The one-dimensional soft-Coulomb model of [H–He–H–H–H]²⁺

Four electrons on a continuous line repel by w(r) = 1/√(r² + 0.5625), in atomic units. Fixed nuclei of charges 1, 2, 1, 1 and 1 at x = −6.25, −2.25, −0.25, 2.25 and 6.25 attract each with v(x) = −1/√((x + 6.25)² + 0.5625) − 2/√((x + 2.25)² + 0.5625) − 1/√((x + 0.25)² + 0.5625) − 1/√((x − 2.25)² + 0.5625) − 1/√((x − 6.25)² + 0.5625). E is the lowest singlet, and E′ the second singlet. Nuclear repulsion is not included.

Bounds, including those on v, orbital energies and Onsager's cost, are rounded outwards (lower ones down, upper ones up). Gaps and the percentage recovered come from the printed numbers.

Cutting the line at ±13 with Neumann conditions can only lower E, and v ≥ −0.529 outside. With one, two, three or four electrons out there, their repulsion dropped and the rest bounded as below, the energy is at least −6.861 − 0.529 = −7.390, −5.283 − 2 × 0.529 = −6.341, −3.057 − 3 × 0.529 = −4.644 or −4 × 0.529 = −2.116. So a lower bound for |x| < 13 holds on the whole line, up to −7.390.

At the nuclei, v(−6.25) = −4/3 − 2/√16.5625 − 1/√36.5625 − 1/√72.8125 − 1/√156.8125 = −2.187, v(−2.25) = −1/√16.5625 − 8/3 − 1/√4.5625 − 1/√20.8125 − 1/√72.8125 = −3.717, v(−0.25) = −1/√36.5625 − 2/√4.5625 − 4/3 − 1/√6.8125 − 1/√42.8125 = −2.971, v(2.25) = −1/√72.8125 − 2/√20.8125 − 1/√6.8125 − 4/3 − 1/√16.5625 = −2.518 and v(6.25) = −1/√156.8125 − 2/√72.8125 − 1/√42.8125 − 1/√16.5625 − 4/3 = −2.046. Inside the cuts, orbitals 1 to 6 have energies of at least −3.057, −2.421, −2.042, −1.803, −1.628, −1.534. Dropping w gives E ≥ −2 × 3.057 − 2 × 2.421 = −10.956.

Onsager: w is positive definite, so the four electrons with countercharges 0.4, 1.3, 0.8, 0.6 and 0.4 at −6.25, −2.25, −0.25, 2.25 and 6.25 have energy ≥ 0, self-terms included. In place of their repulsion, v becomes −0.6/√((x + 6.25)² + 0.5625) − 0.7/√((x + 2.25)² + 0.5625) − 0.2/√((x + 0.25)² + 0.5625) − 0.4/√((x − 2.25)² + 0.5625) − 0.6/√((x − 6.25)² + 0.5625), at a cost of ½(4 + 0.4² + 1.3² + 0.8² + 0.6² + 0.4²)w(0) + 1.04w(2) + 0.48w(2.5) + 0.76w(4) + 0.78w(4.5) + 0.32w(6) + 0.32w(6.5) + 0.76w(8.5) + 0.16w(12.5) ≤ 5.906. The new levels inside the cuts give E ≥ −2 × 1.001 − 2 × 0.803 − 5.906 = −9.514, recovering 49% of w's effect (about 2.97).

A preliminary trial state gives E ≤ −7.95. Bazley's inequality w ≥ P[P(w + c)⁻¹P]⁻¹P − c holds for any projection P and shift c > 0. If P keeps the orbital products with energy under the cutoff −7.95 + 6c, all others stay at or above −7.95, and a finite matrix gives the bound. Projected singly, the pairs in the orbitals (1,1,2,2), even or odd under exchange, would trade means for harmonic means:
pair | number | ⟨w⟩ | 1/⟨1/(w + 0.1)⟩ − 0.1
(1,1) even | 1 | 0.914 | 0.804
(1,2) odd | 3 | 0.599 − 0.122 ≈ 0.477 | 0.417
(1,2) even | 1 | 0.599 + 0.122 ≈ 0.721 | 0.563
(2,2) even | 1 | 0.690 | 0.518
First order is about −10.956 + 0.914 + 3 × 0.477 + 0.721 + 0.690 ≈ −7.200. The cutoff −7.35 keeps 314 singlets and gives −8.001. The best trial state's main configurations in the first eight orbitals have these uncertified weights.
orbitals | energy | in that matrix's lowest state | in the best trial state
(1,1,2,4) | −2 × 3.057 − 2.421 − 1.803 = −10.338 | 0.2628 | 0.2704
(1,1,3,4) | −2 × 3.057 − 2.042 − 1.803 = −9.959 | 0.1887 | 0.2015
(1,1,2,6) | −2 × 3.057 − 2.421 − 1.534 = −10.069 | 0.1255 | 0.1154
(1,1,3,6) | −2 × 3.057 − 2.042 − 1.534 = −9.690 | 0.0989 | 0.0973
(1,1,2,5) | −2 × 3.057 − 2.421 − 1.628 = −10.163 | 0.0882 | 0.0667
(1,1,2,2) | −2 × 3.057 − 2 × 2.421 = −10.956 | 0.0502 | 0.0491
(1,1,4,4) | −2 × 3.057 − 2 × 1.803 = −9.720 | 0.0403 | 0.0443
all others | – | 0.1454 | 0.1553

Rayleigh–Ritz with walls at ±13 gives upper bounds, and gaps are relative to w's effect, 2.97.
c | cutoff | Neumann states | lower | upper | gap | time
0.1 | −7.35 | 314 | −8.001 | −7.977 | 0.81% | 0.27 s
0.3 | −6.15 | 1016 | −7.9899 | −7.9815 | 0.28% | 1.2 s
With fewer states, Neumann cuts at ±8 give −8.039 inside and −8.028 outside, and walls there give −7.942. Neumann cuts at ±10 give −7.998 inside and −7.625 outside, and walls there give −7.978. Altogether −7.9899 ≤ E ≤ −7.9815.

The same method encloses the other state.
state | bound without w (inside the cuts) | main orbitals and weight | lower | upper | minus E
second singlet | −10.577 | (1,1,2,5), 39% | −7.9627 | −7.9537 | [0.0188, 0.0362]

Moving the five nuclei gives:
spacings | nuclear repulsion | that plus E | E′ − E (≥ 0 by definition)
3, 1, 1.5, 3 | 5.0552 | [−4.680, −4.667] | [0.147, 0.174]
3.5, 1.5, 2, 3.5 | 3.9567 | [−4.781, −4.766] | [0.053, 0.085]
4, 2, 2.5, 4 | 3.24465 | [−4.7453, −4.7368] | [0.0188, 0.0362]
4.5, 2.5, 3, 4.5 | 2.7503 | [−4.693, −4.675] | [0, 0.029]
5.5, 3.5, 4, 5.5 | 2.1103 | [−4.608, −4.577] | [0, 0.039]
So along this path the total has a local minimum between (3, 1, 1.5, 3) and (4, 2, 2.5, 4).